Bounds on the charge gap of a C₂₄H₁₈ hydrocarbon with four hexagons in the Hubbard model

The molecule is C₂₄H₁₈, with the SMILES C(C1=CC=CC=C1)=C1C=CC2=CC(=CC3=CC=CC=C3)C=CC2=C1. Its 24 carbons, numbered in that order, have one π orbital each, and the 27 bonds are 1–2–…–7, 8–9–…–20, 21–22–23–24, 1–8, 2–7, 8–24, 11–23, 13–21 and 15–20. The Hamiltonian is H = −t Σ hᵢⱼ + U Σ nᵢ↑nᵢ↓, where hᵢⱼ = Σσ (c†ᵢσ cⱼσ + h.c.) hops along a bond. Here t = 1 and U = 3, so energies are in units of t.

E(N) is the lowest energy of this finite lattice model with N π electrons and any spin. We bound Δ = E(25) + E(23) − 2E(24), the model's ionization energy less its electron affinity.

Bounds are rounded outwards (lower ones down, upper ones up). Differences and percentages come from the printed numbers.

The Hückel levels are ±2.3936, ±2.1885, ±2.1002, ±1.8157, ±1.4681, ±1.3428, ±1.1591, ±1 (three times), ±0.6742 and ±0.1300, so 24 free electrons close a shell below a gap of 0.2600. The graph is bipartite, so particle–hole symmetry gives E(25) = E(23) + 3.

energy | N = 23 | N = 24 | N = 25 | second difference
free electrons | −32.4144 | −32.5444 | −32.4144 | 0.2600
least interaction energy | 0 | 0 | 3 | 3
best determinant found (upper bounds) | −16.620 | −15.805 | −13.620 | 1.370
matrix-product state (upper bounds) | −19.399 | −18.289 | −16.399 | 0.780

To prove Δ > 0, lower bounds on E(23) and E(25) must add up to more than 2×(−18.289) = −36.578. For each N we minimize ⟨H⟩ over moments for which ⟨A†B⟩ is a positive semidefinite matrix and ⟨A†(Σnᵢ − N)⟩ = 0, averaging over the eight permutations of the atoms that preserve H, and verify the dual solution in interval arithmetic. For N = 23 and 25 every multiplet has a member with total Sᶻ = ½, so that is fixed too. Rung 0 draws A and B from 1, cᵢσ, nᵢ, nᵢ↑nᵢ↓, cᵢ↑cᵢ↓ and the spins Sᵢ, and each later rung adds a family, all together with adjoints, spin-rotated images and i ↔ j.

rung | added | most moments | seconds | E(23) ≥ | E(24) ≥ | E(25) ≥ | Δ ≥ | Δ ≤
0 | – | 1333 | 5.4 | −32.415 | −32.545 | −29.415 | −25.252 | 29.292
1 | nᵢ↓cᵢ↑ on the 24 atoms | 1927 | 8.2 | −21.371 | −20.207 | −18.371 | −3.164 | 4.616
2 | Sᶻᵢcⱼ↑ + S⁻ᵢcⱼ↓ on the 27 bonds | 4404 | 67 | −20.448 | −19.225 | −17.448 | −1.318 | 2.652

No rung decides the sign of Δ, which the trial states put at 0.780. The last brackets on the three energies are 1.049, 0.936 and 1.049 wide, which makes that on Δ 3.970 wide, or 509% of the trial states' |Δ|.

Rung 1 gives these bounds when it is told less about the sector.

rung 1 with | E(23) ≥ | E(24) ≥ | E(25) ≥ | Δ ≥ | Δ ≤
no condition on Sᶻ | −21.415 | −20.207 | −18.415 | −3.252 | 4.616
only ⟨Σnᵢ⟩ = N | −21.415 | −20.207 | −18.415 | −3.252 | 4.616

These are some of the last rung's uncertified moments, with the symmetry-averaged trial states' in brackets.

moment | N = 23 | N = 24 | N = 25
⟨n₁⟩ | 0.935 (0.891) | 1.000 (1.000) | 1.065 (1.109)
⟨n₂⟩ | 0.957 (0.970) | 1.000 (1.000) | 1.044 (1.030)
⟨n₃⟩ | 0.962 (0.968) | 1.000 (1.000) | 1.038 (1.032)
⟨n₄⟩ | 0.969 (0.984) | 1.000 (1.000) | 1.031 (1.016)
⟨n₅⟩ | 0.960 (0.968) | 1.000 (1.000) | 1.040 (1.032)
⟨n₈⟩ | 0.951 (0.947) | 1.000 (1.000) | 1.049 (1.053)
⟨n₉⟩ | 0.966 (0.968) | 1.000 (1.000) | 1.034 (1.032)
Σ⟨nᵢ↑nᵢ↓⟩ | 2.712 (3.180) | 3.134 (3.486) | 3.712 (4.180)

For other values of U rung 2 gives:

U | E(23) | E(24) | E(25) | Δ ≥ | trial Δ | Δ ≤
1 | [−27.504, −27.294] | [−27.181, −26.941] | [−26.504, −26.294] | −0.126 | 0.294 | 0.774
2 | [−23.551, −22.956] | [−22.767, −22.189] | [−21.551, −20.956] | −0.724 | 0.466 | 1.622
4 | [−18.063, −16.576] | [−16.439, −15.204] | [−14.063, −12.576] | −1.718 | 1.256 | 3.726
8 | [−12.600, −10.417] | [−9.964, −8.578] | [−4.600, −2.417] | −0.044 | 4.322 | 7.094
16 | [−8.529, −6.532] | [−5.337, −4.453] | [7.471, 9.468] | 7.848 | 11.842 | 13.610